Gap between bands −2 and −1 in the continuum model of graphene twisted by 1°, with a sublattice mass

Write wave vectors in the basis of two unit moiré reciprocal vectors, the second 60° anticlockwise of the first, so that G has integer entries and K = (1/3, 1/3). In one valley and in meV, layer 1 has 300 σ·p + 10 σz with p = k + G + K, and layer 2 has 300 σ·p + 10 σz with p = k + G − K. Tunnelling from 2 to 1 is T = Σ (80 + 100 σ·n) exp(iq·r), over q = (−1/3, −1/3), (2/3, −1/3), (−1/3, 2/3), where n is q's direction turned anticlockwise by 90°. Number the bands in order as …, −1, 1, …, continuing from the bare cones. Bound Δ = min E₋₁(k) − max E₋₂(k).

Bounds, including those on ‖W‖ and |k| below, are rounded outwards (lower ones down, upper ones up). Percentages and bounds on Δ come from the printed numbers.

T is 80 times one sum of three phases on its diagonal, and 100 times two others off it, and the three sums' squared sizes add up to 9. So W, which is all of H but the kinetic term, has ‖W‖ ≤ 3√(80² + 100²) + 10 ≤ 395.

H has no lowest level, so a truncated matrix A gives no bound by itself. In the window |E| < 110, and for |k| ≤ 0.578, an omitted wave keeps a margin d = 300(|G ± K| − 0.578) − 395 − 110. If every d is positive, the omitted block of H − E has an inverse between ±1/d, even while W is being switched on. So by the Schur complement, with N states kept, bands −2 and −1 lie between levels N/2 − 1 and N/2 of A − R and the same levels of A + R, where R = Σ W|p⟩⟨p|W/d over the omitted states. A bound counts only if it falls inside the window. Where a coarse search puts the edges:

states | least d | E₋₂ at Γ, in A | certified | E₋₁ at Γ, in A | certified
24 | 300(√(7/3) − 0.578) − 505 ≈ −220 | −26.44 | no bound | −7.94 | no bound
48 | 300(√(13/3) − 0.578) − 505 ≈ −54 | −25.08 | no bound | −7.45 | no bound
108 | 300(√(25/3) − 0.578) − 505 ≈ 188 | −25.03 | [−25.08, −24.97] | −7.40 | [−7.46, −7.33]
168 | 300(√(37/3) − 0.578) − 505 ≈ 375 | −25.025 | [−25.026, −25.024] | −7.396 | [−7.397, −7.395]

In A, E₋₂ is too low with 24 or 48 states, and E₋₁ is too low with 24 or 48 states. Threefold rotations leave 1/3 of the zone, a polygon with corners Γ = (0, 0), M′ = (1/2, −1/2), M = (0, 1/2), K′ = (2/3, −1/3) and K = (1/3, 1/3).

k | bare cones | E₋₂ | E₋₁
Γ | −173, −173 | [−25.1, −25.0] | [−7.4, −7.3]
M′ | −87, −87 | [−88.6, −88.5] | [−2.9, −2.8]
K | −173, 0 | [−84.6, −84.5] | [−3.0, −2.9]
K′ | −173, 0 | [−84.6, −84.5] | [−3.0, −2.9]

A is affine in k. On a triangle, the top Ritz value of A + R in the centre's states up to band −2 is convex, and so greatest at a corner. Six triangles give E₋₂ ≤ −1.5:

corners | top Ritz value there
Γ, M, (1/6, 1/6) | −1.5, −84.0, −57.4
Γ, (1/3, −1/6), K | −2.8, −41.4, −68.5
Γ, M′, (1/3, −1/6) | −1.5, −84.0, −57.4
(1/6, 1/6), M, K | −59.6, −83.9, −78.3
(1/3, −1/6), M′, K′ | −59.6, −83.9, −78.3
(1/3, −1/6), K′, K | −53.2, −69.8, −57.3

For E₋₁, add to A − R a large multiple of the projector on the centre's states up to band −2. By its rank, the least eigenvalue is still at most the level that bounds E₋₁. That is concave, and so least at a corner. Six triangles give E₋₁ ≥ −24.9, as the worst cell keeps the better bound that the same test gave on a larger cell, from which it was cut:

corners | least eigenvalue there | bound kept from a larger cell
Γ, M, (1/6, 1/6) | −21.2, −12.3, −6.0 | –
Γ, (1/3, −1/6), K | −21.6, −16.0, −22.2 | –
Γ, M′, (1/3, −1/6) | −21.2, −12.3, −6.0 | –
(1/6, 1/6), M, K | −7.3, −8.7, −8.1 | –
(1/3, −1/6), M′, K′ | −7.3, −8.7, −8.1 | –
(1/3, −1/6), K′, K | −10.0, −16.0, −27.6 | −24.9 on Γ, K′, K

Conversely, E₋₂ ≥ −24.8402 at about (0.027, 0), found by the bisection below, and E₋₁ ≤ −7.3950 at Γ, so Δ ≤ 17.4452. The slack is the distance to that, as a share of its size. Now bisect the worst cell repeatedly, each half keeping its parent's bound if that is better.

triangles | max E₋₂ ≤ | min E₋₁ ≥ | Δ ≥ | slack | time
6 + 6 | −1.5 | −24.9 | −23.4 | 234% | 0.5 s
24 + 24 | −23.0 | −11.1 | 11.9 | 32% | 2.3 s
100 + 100 | −24.789 | −7.400 | 17.389 | 0.32% | 10 s
400 + 100 | −24.8389 | −7.3995 | 17.4394 | 0.033% | 23 s

So 17.4394 ≤ Δ ≤ 17.4452 meV. Discarding the cells whose bounds rule them out puts the maximum within 0.013 of (0.027, 0) and the minimum within 0.0091 of Γ, up to symmetry, so the gap is indirect.